Casimir inequalities for a spin-½ Heisenberg strip with five sites and three triangles per cell

Each cell n ∈ ℤ has spins aₙ, bₙ, cₙ, dₙ and fₙ of length ½ (ħ = 1), and

H = Σₙ [3 aₙ·bₙ + 4 (aₙ·dₙ + dₙ·aₙ₊₁ + bₙ·cₙ + bₙ·fₙ + bₙ·dₙ + dₙ·bₙ₊₁ + cₙ·fₙ)].

Bound the ground-state energy per cell, e, in exact rationals by adding angular momenta.

Bounds and percentage ranges are rounded outwards (lower ends down, upper ends up), but a fraction's decimal after ≈ is rounded to the nearest. The gap and percentages come from the printed bounds.

Averaged over n, let x = ⟨aₙ·bₙ⟩, y = ⟨aₙ·dₙ + dₙ·aₙ₊₁⟩/2, z = ⟨bₙ·cₙ + bₙ·fₙ⟩/2, u = ⟨bₙ·dₙ + dₙ·bₙ₊₁⟩/2 and v = ⟨cₙ·fₙ⟩, so that e = 3x + 8y + 8z + 8u + 4v. A block here is two groups of spins, with one coupling inside each and one between them. The pairs in a group of total length A add up to [A(A + 1) − Σs(s + 1)]/2, and groups of lengths A ≥ B have a scalar product in [−B(A + 1), AB]. A block's lowest level, averaged over its images under the lattice's symmetries, is a linear inequality on the means, and a linear program combines these.

Single bonds give x ≥ −3/4, y ≥ −3/4, z ≥ −3/4, u ≥ −3/4 and v ≥ −3/4, so e ≥ −9/4 − 6 − 6 − 6 − 3 = −93/4 = −23.25.

Blocks of three spins:
- (a₁ + b₁ + d₁)² ≥ 3/4 (spin ½ or more) puts its three pairs' sum at or above (3/4 − 3×3/4)/2, so x + y + u ≥ −3/4 (the last optimum had −9/4).
- d₁·(a₁ + a₂) ≥ −½×(1 + 1), so y ≥ −1/2 (was −3/4).
- (b₁ + c₁ + f₁)² ≥ 3/4 (spin ½ or more) puts its three pairs' sum at or above (3/4 − 3×3/4)/2, so 2z + v ≥ −3/4 (was −9/4).
- d₁·(b₁ + b₂) ≥ −½×(1 + 1), so u ≥ −1/2 (was −3/4).
Then e = 3(x + y + u) + 5y + 4(2z + v) + 5u ≥ −9/4 − 5/2 − 3 − 5/2 = −41/4 = −10.25. An optimal point is x = 1/4, y = −1/2, z = 0, u = −1/2, v = −3/4.

Blocks of four spins:
- d₁·(a₁ + b₁ + a₂) ≥ −½×(3/2 + 1), so 2y + u ≥ −5/4 (was −3/2).
- d₁·(b₁ + a₂ + b₂) ≥ −½×(3/2 + 1), so y + 2u ≥ −5/4 (was −3/2).
Then e = 3(x + y + u) + (5/3)(2y + u) + (5/3)(y + 2u) + 4(2z + v) ≥ −9/4 − 25/12 − 25/12 − 3 = −113/12 ≈ −9.4167. An optimal point is x = 1/12, y = −5/12, z = −5/12, u = −5/12, v = 1/12.

Blocks of five spins:
- d₁·(a₁ + b₁ + a₂ + b₂) ≥ −½×(2 + 1), so y + u ≥ −3/4 (was −5/6).
Then e = 3(x + y + u) + 5(y + u) + 4(2z + v) ≥ −9/4 − 15/4 − 3 = −9. An optimal point is x = 0, y = −1/4, z = 0, u = −1/2, v = −3/4. Such blocks of six gain nothing in x, y, z, u and v alone.

Bring in the uncoupled p = ⟨aₙ·bₙ₊₁ + bₙ·aₙ₊₁⟩/2, q = ⟨aₙ·aₙ₊₁⟩ and r = ⟨bₙ·bₙ₊₁⟩, which must cancel in the end:
- With a₁ + b₁ + a₂ + b₂ of length 0, 1 or 2, 4 d₁·(a₁ + b₁ + a₂ + b₂) + a₁·b₁ + a₁·a₂ + a₁·b₂ + b₁·a₂ + b₁·b₂ + a₂·b₂ is at least 0 − 3/2 = −3/2, −4 − 1/2 = −9/2 or −6 + 3/2 = −9/2, so 2x + 8y + 8u + 2p + q + r ≥ −9/2.
- With a₁ + b₁ of length 0 or 1, −2 a₂·(a₁ + b₁) + a₁·b₁ is at least 0 − 3/4 = −3/4 or −1 + 1/4 = −3/4, so x − 2p − 2q ≥ −3/4.
- With a₂ + b₂ of length 0 or 1, −2 b₁·(a₂ + b₂) + a₂·b₂ is at least 0 − 3/4 = −3/4 or −1 + 1/4 = −3/4, so x − 2p − 2r ≥ −3/4.
Then e = (2x + 8y + 8u + 2p + q + r) + (1/2)(x − 2p − 2q) + (1/2)(x − 2p − 2r) + 4(2z + v) ≥ −9/2 − 3/8 − 3/8 − 3 = −33/4 = −8.25. An optimal point is x = −3/20, y = −9/20, z = −1/2, u = −3/20, v = 1/4, p = 1/20, q = 1/4, r = 1/4.

All two-group blocks of up to six among seven consecutive spins (ordered a₁, b₁, c₁, d₁, f₁, a₂, …), with 17 unknowns, stay at −33/4. The uncoupled p, q and r were picked with hindsight, by trying subsets of the means in this program's certificate.

From above, take products of blocks in which two groups at full length are coupled to their least total spin. The projection theorem gives the moments, and a bond between blocks has their product. Periods of 1 and 2 cells were searched.
- Single spins, repeated every cell: point a₁, b₁, f₁ up and c₁, d₁ down. Then x = 1/4, y = −1/4, z = (−1/4 + 1/4)/2 = 0, u = −1/4 and v = −1/4, so e ≤ −17/4 = −4.25.
- Pairs, repeated every two cells: couple a₁ with b₁ to a singlet, so that ⟨a₁·b₁⟩ = −3/4; likewise c₁ with f₁; likewise d₁ with a₂; likewise b₂ with d₂; likewise c₂ with f₂. Then x = (−3/4 + 0)/2 = −3/8, y = (−3/4 + 3×0)/4 = −3/16, z = 0, u = (3×0 − 3/4)/4 = −3/16 and v = −3/4, so e ≤ −57/8 = −7.125.
- Up to five spins, repeated every two cells: couple a₁ with b₁ to a singlet, so that ⟨a₁·b₁⟩ = −3/4; likewise c₁ with f₁; likewise c₂ with f₂; couple d₁ + d₂ (spin 1) with a₂ + b₂ (spin 1) to a singlet, so that, for example, ⟨d₁·a₂⟩ = −1/2. Then x = (−3/4 + 1/4)/2 = −1/4, y = (−2×1/2 + 2×0)/4 = −1/4, z = 0, u = (2×0 − 2×1/2)/4 = −1/4 and v = −3/4, so e ≤ −31/4 = −7.75.

Numerically, weighted clusters of 13 spins certify e ≥ −8.155 (2 s for the best cluster tried), and a matrix-product state of bond dimension 32 certifies e ≤ −8.066 (0.8 s). The gap between the rational bounds −33/4 and −31/4 is 0.500, about 6.2% of |e| ≈ 8.066. By the numerical bounds, the rational lower bound's own error is 19 to 37% of that gap.

The matrix-product state has x = 0.2500, y = −0.3635, z = 0.0000, u = −0.3635, v = −0.7500, p = 0.2142, q = 0.2142 and r = 0.2142 (uncertified). Its excess over −33/4, which includes its own error, is the sum of each inequality's slack times its multiplier:

inequality | slack | multiplier | product
2x + 8y + 8u + 2p + q + r ≥ −9/2 | 0.0408 | 1 | 0.0408
x − 2p − 2q ≥ −3/4 | 0.1432 | 1/2 | 0.0716
x − 2p − 2r ≥ −3/4 | 0.1432 | 1/2 | 0.0716
2z + v ≥ −3/4 | 0.0000 | 4 | 0.0000

These products, from the rounded means, add up to 0.1840.

With coupling J on the y, z, u and v bonds, e = 3x + 2Jy + 2Jz + 2Ju + Jv. Leaving out the uncoupled pairs, the inequalities above give:

J | optimal x, y, z, u, v | e ≥
0 to 3/2 | −3/4, −1/4, −1/4, 1/4, −1/4 | −9/4 − (3/4)J
3/2 to 12 | 0, −1/2, −1/2, −1/4, 1/4 | −(9/4)J